Br⁶⁺ with a weaker or stronger exclusion principle

Br⁶⁺ (copper-like bromine) has 29 electrons and a fixed nucleus, with H = Σᵢ(−½∇ᵢ² − 35/rᵢ) + W (continuum, nonrelativistic, atomic units), where W sums 1/rᵢⱼ over 406 pairs. Suppose that the electrons were fermions with g spin states: g = 2 is the real case, and g = 29 has the same lowest energy as bosons. Bound the lowest energy E(g) for g = 1, 2, 3, 6, 12 and 29.

Bounds on energies and on their ratios are rounded outwards (lower ones down, upper ones up). Gaps and percentages come from the printed numbers.

Without W, shell n holds gn² particles at −612.5/n²:

g | shell populations | Σ 1/(2n²) | E(g) ≥
1 | 1, 4, 9, 15 | 63/32 | −2411.8
2 | 2, 8, 18, 1 | 97/32 | −3713.3
3 | 3, 12, 14 | 34/9 | −4627.8
6 | 6, 23 | 47/8 | −7196.9
12 | 12, 17 | 65/8 | −9953.2
29 | 29 | 29/2 | −17762.5

Smearing the 29 electrons to Gaussians of width s lowers their repulsion, and their difference from a screening charge (charges q shaped like exp(−r²/a²)) has a positive Coulomb energy. Dropping that square gives Onsager's inequality W ≥ Σᵢu(rᵢ) − D, with u(r) = maxₛ[Σq erf(r/√(a² + s²))/r − 1/(√(2π)s)] and D = ΣΣqq′/√(π(a² + a′²)). That leaves independent electrons, whose lowest levels we add up. This holds for every g, with g(2l + 1) places in each level of −½∇² − 35/r + u.

For g = 1, (q, a) = (1.3, 0.063), (3.5, 0.15), (8.3, 0.36), (15.8, 0.95) gives D ≤ 608.26 and, per electron, the lower bounds 1s −535.44, 2s −90.92, 2p³ −87.85, 3s −22.78, 3p³ −21.22, 3d⁵ −18.11, 4s −6.58, 4p³ −5.90, 4d⁵ −4.60, 4f⁶ −2.86, so E(1) ≥ −1131.34 − 608.26 ≥ −1739.6. Hartree–Fock for 1s 2s 2p³ 3s 3p³ 3d⁵ 4s 4p³ 4d⁵ 4f⁶ gives E(1) ≤ −1702.3.

For g = 2, (q, a) = (1.7, 0.044), (6.2, 0.13), (14.6, 0.4), (6.4, 0.78) gives D ≤ 969.44 (the unrounded sum of self-energies near 26.2, 118, 213, 20.9 and cross terms near 86.7, 69.6, 15.7, 243, 56.6, 120) and, per electron, the lower bounds 1s² −495.51, 2s² −68.56, 2p⁶ −62.97, 3s² −13.16, 3p⁶ −11.06, 3d¹⁰ −7.15, 4s −4.09, so E(2) ≥ −1674.23 − 969.44 ≥ −2643.7. Hartree–Fock for [Ar] 3d¹⁰ 4s gives E(2) ≤ −2563.1.

For g = 3, (q, a) = (2.4, 0.038), (8.8, 0.13), (6.1, 0.31), (11.6, 0.62) gives D ≤ 1189.22 and, per electron, the lower bounds 1s³ −466.90, 2s³ −58.19, 2p⁹ −50.67, 3s³ −11.22, 3p⁹ −9.04, 3d² −5.46, so E(3) ≥ −2157.24 − 1189.22 ≥ −3346.5. Hartree–Fock for 1s³ 2s³ 2p⁹ 3s³ 3p⁹ 3d² gives E(3) ≤ −3232.2.

For g = 6, (q, a) = (2.2, 0.026), (3.7, 0.053), (14.8, 0.17), (8.2, 0.32) gives D ≤ 2038.26 and, per electron, the lower bounds 1s⁶ −396.30, 2s⁶ −31.00, 2p¹⁷ −20.99, so E(6) ≥ −2920.63 − 2038.26 ≥ −4958.9. Hartree–Fock for 1s⁶ 2s⁶ 2p¹⁷ gives E(6) ≤ −4741.8.

For g = 12, (q, a) = (3.5, 0.023), (7.3, 0.048), (8.9, 0.17), (9.3, 0.32) gives D ≤ 2719.64 and, per electron, the lower bounds 1s¹² −331.89, 2s¹² −26.05, 2p⁵ −16.04, so E(12) ≥ −4375.48 − 2719.64 ≥ −7095.2. Hartree–Fock for 1s¹² 2s¹² 2p⁵ gives E(12) ≤ −6754.9.

For g = 29, (q, a) = (4, 0.02), (15.1, 0.043), (9.8, 0.089) gives D ≤ 6476.42 (the unrounded sum of self-energies near 319, 2115, 430 and cross terms near 1437, 485, 1689) and, per electron, the lower bounds 1s²⁹ −153.20, so E(29) ≥ −4442.80 − 6476.42 ≥ −10919.3. Hartree–Fock for 1s²⁹ gives E(29) ≤ −10158.0. By hand, 29 copies of exp(−ζr) with ζ = 35 − 5 × 28/16 = 26.25 give −29ζ²/2 ≤ −9991.4.

Each gap, split by evaluating the steps in the determinant, against its exchange and self-interaction energy X (uncertified):

g | gap | gap/upper bound's size | smearing loss | dropped square | the rest | X | gap/X
1 | 37.3 | 2.2% | 13.6 | 23.2 | 0.5 | 68.8 | 0.54
2 | 80.6 | 3.1% | 35.6 | 44.0 | 1.0 | 87.4 | 0.92
3 | 114.3 | 3.5% | 51.6 | 61.3 | 1.4 | 97.5 | 1.2
6 | 217.1 | 4.6% | 96.6 | 117.8 | 2.7 | 128 | 1.7
12 | 340.3 | 5.0% | 146.9 | 189.2 | 4.2 | 152 | 2.2
29 | 761.3 | 7.5% | 305.3 | 444.7 | 11.3 | 225 | 3.4

Thomas–Fermi theory would make E proportional to g^(2/3), which ratios of the bounds can test.

g | (g/2)^(2/3) | E(g)/E(2), certified | that scaling is
1 | 0.630 | 0.643 to 0.679 | too small
3 | 1.310 | 1.222 to 1.306 | too large
6 | 2.080 | 1.793 to 1.935 | too large
12 | 3.302 | 2.555 to 2.769 | too large
29 | 5.946 | 3.842 to 4.261 | too large

So the exclusion principle costs Br⁶⁺ between 7514.3 and 8356.2 hartree.